Relaxation of a shock in a biased exclusion process with up to 2 particles a site

A particle hops from a site with a to a neighbour with b at rate u(a)v(b) times 4/5 to the right and 1/5 to the left, where u(1…2) = 3, 1 and v(0…1) = 2, 3. Detailed balance makes minus the generator similar to a symmetric H = Σhᵢ on the infinite chain. Bound Δ, the infimum of its positive spectrum over finite changes to the empty chain, the full chain and the kink that is empty on the left and full on the right.

All bounds are rounded outwards (lower ones down, upper ones up). The percentage width comes from the printed bounds, as does the percentage after “more than”, which is rounded up.

By occupations, minus the generator has these nonzero blocks on one bond:
01 10: [[6,−6], [−24,24]]/5, eigenvalues 0, 6
02 11 20: [[2,−2,0], [−36,45,−9], [0,−8,8]]/5, characteristic polynomial x(25x² − 275x + 322), eigenvalues 0, (55 − 3√193)/10, (55 + 3√193)/10
12 21: [[3,−3], [−12,12]]/5, eigenvalues 0, 3
The largest eigenvalue of any block is at most 97/10. The slowest blocks on two bonds are
001 010 100: [[6,−6,0], [−24,30,−6], [0,−24,24]]/5, eigenvalues 0, 18/5, 42/5
002 011 020 101 110 200: [[2,−2,0,0,0,0], [−36,51,−9,−6,0,0], [0,−8,10,0,−2,0], [0,−24,0,30,−6,0], [0,0,−36,−24,69,−9], [0,0,0,0,−8,8]]/5, eigenvalues 0, 1.12, 1.65, 4.80, 11.4, …
012 021 102 111 120 201 210: [[9,−3,−6,0,0,0,0], [−12,14,0,−2,0,0,0], [−24,0,26,−2,0,0,0], [0,−36,−36,90,−9,−9,0], [0,0,0,−8,11,0,−3], [0,0,0,−8,0,14,−6], [0,0,0,0,−12,−24,36]]/5, eigenvalues 0, 1.11, 2.36, 3.09, 6.30, …
022 112 121 202 211 220: [[2,−2,0,0,0,0], [−36,48,−3,−9,0,0], [0,−12,15,0,−3,0], [0,−8,0,10,−2,0], [0,0,−12,−36,57,−9], [0,0,0,0,−8,8]]/5, eigenvalues 0, 1.04, 1.64, 2.82, 10.3, …
122 212 221: [[3,−3,0], [−12,15,−3], [0,−12,12]]/5, eigenvalues 0, 9/5, 21/5

Upper bounds. A lone particle or hole has the band w(1 − (4/5)cos k), with w = 6 or 3, so Δ ≤ 3/5. A kink's sector has exactly one zero mode, so by min–max the second level of any truncation is at least Δ. The configurations …0022…, …001122…, …0010122…, …002022…, …0012122… give [[2,−2,0,0,0], [−36,54,−6,−9,−3], [0,−24,39,0,0], [0,−8,0,12,0], [0,−12,0,0,24]]/5, whose lowest level is about 0.0596 and whose second is at most 2.08. A droplet, a few particles in the empty chain or holes in the full one, has no zero mode, so its first level counts. It is taken up to translation, at k = 0. Keeping more and more configurations:
sector of | configurations kept | Δ ≤ | seconds, including any abandoned larger truncations
…0022… | 5, 19, 147 | 2.08, 1.22, 0.772 | 0.7
…00122… | 6, 22, 164 | 2.41, 1.33, 0.811 | 0.7
…00200… | 3, 5, 9, 15, 31 | 1.03, 0.980, 0.974, 0.974, 0.974 | 0.04
…002100… | 8, 19, 53, 134, 526 | 1.66, 1.39, 1.36, 1.36, 1.36 | 1
…22022… | 3, 5, 9, 15, 31 | 0.852, 0.809, 0.801, 0.801, 0.801 | 0.05
…220122… | 8, 19, 53, 134, 526 | 1.24, 1.12, 1.10, 1.10, 1.10 | 1

Lower bounds. Let εₘ be the least nonzero level of m consecutive terms with open ends. Terms more than 1 apart commute, so their products are ≥ 0, and ‖h‖ ≤ 9.7. Squaring the block and adding its translates, as Knabe did, then gives Δ ≥ (mεₘ − 9.7)/(m − 1), which no length below makes positive. More flexibly, a semidefinite program makes Σᵢⱼhᵢhⱼ/(m − |i − j|) − γΣhᵢ/m + Y⊗1 − 1⊗Y ≥ 0 on the block, where Y acts on the excited states of m − 1 terms, within each class of strings that they connect. Over all translates Y cancels and only distant products are missing, so H² ≥ γH and Δ ≥ γ.
m | largest matrix | εₘ ≥ | particles in it | unknowns in Y | γ | seconds
2 | 7 | 1.039 | 4 | 5 | 0.336 | 0.02
3 | 19 | 0.9103 | 6 | 57 | 0.599999 | 0.04
4 | 51 | 0.8415 | 8 | – | not run | 0.01
5 | 141 | 0.7941 | 8 | – | not run | 0.04
6 | 393 | 0.7618 | 10 | – | not run | 0.5

What mattered at m = 3. Each version of that inequality is limited by a worst block state (uncertified), whose products at distance 0, 1, … add up to about the best γ, in units of its energy. With Y = 0 it has 20, 49, 31% of its energy on successive terms, whereas Y forces equal shares.
version | % of its energy in the leading parts of h, by particles n on the bond | products by distance | γ
Y = 0 | n = 2: 76, n = 1: 24 | 2.788, −2.546, 0.0004 | 0.242
no products beyond distance 1 | n = 2: 86, n = 1: 9, n = 3: 5 | 2.100, −1.578 | 0.521
full | n = 3: 100 | 3.000, −2.400, ≈0 | 0.599999

So 0.599999 ≤ Δ ≤ 3/5, a width of under 0.001% of the upper bound. No kink or droplet has a positive level more than 0.00017% below the lower of the lone particle's and hole's bands.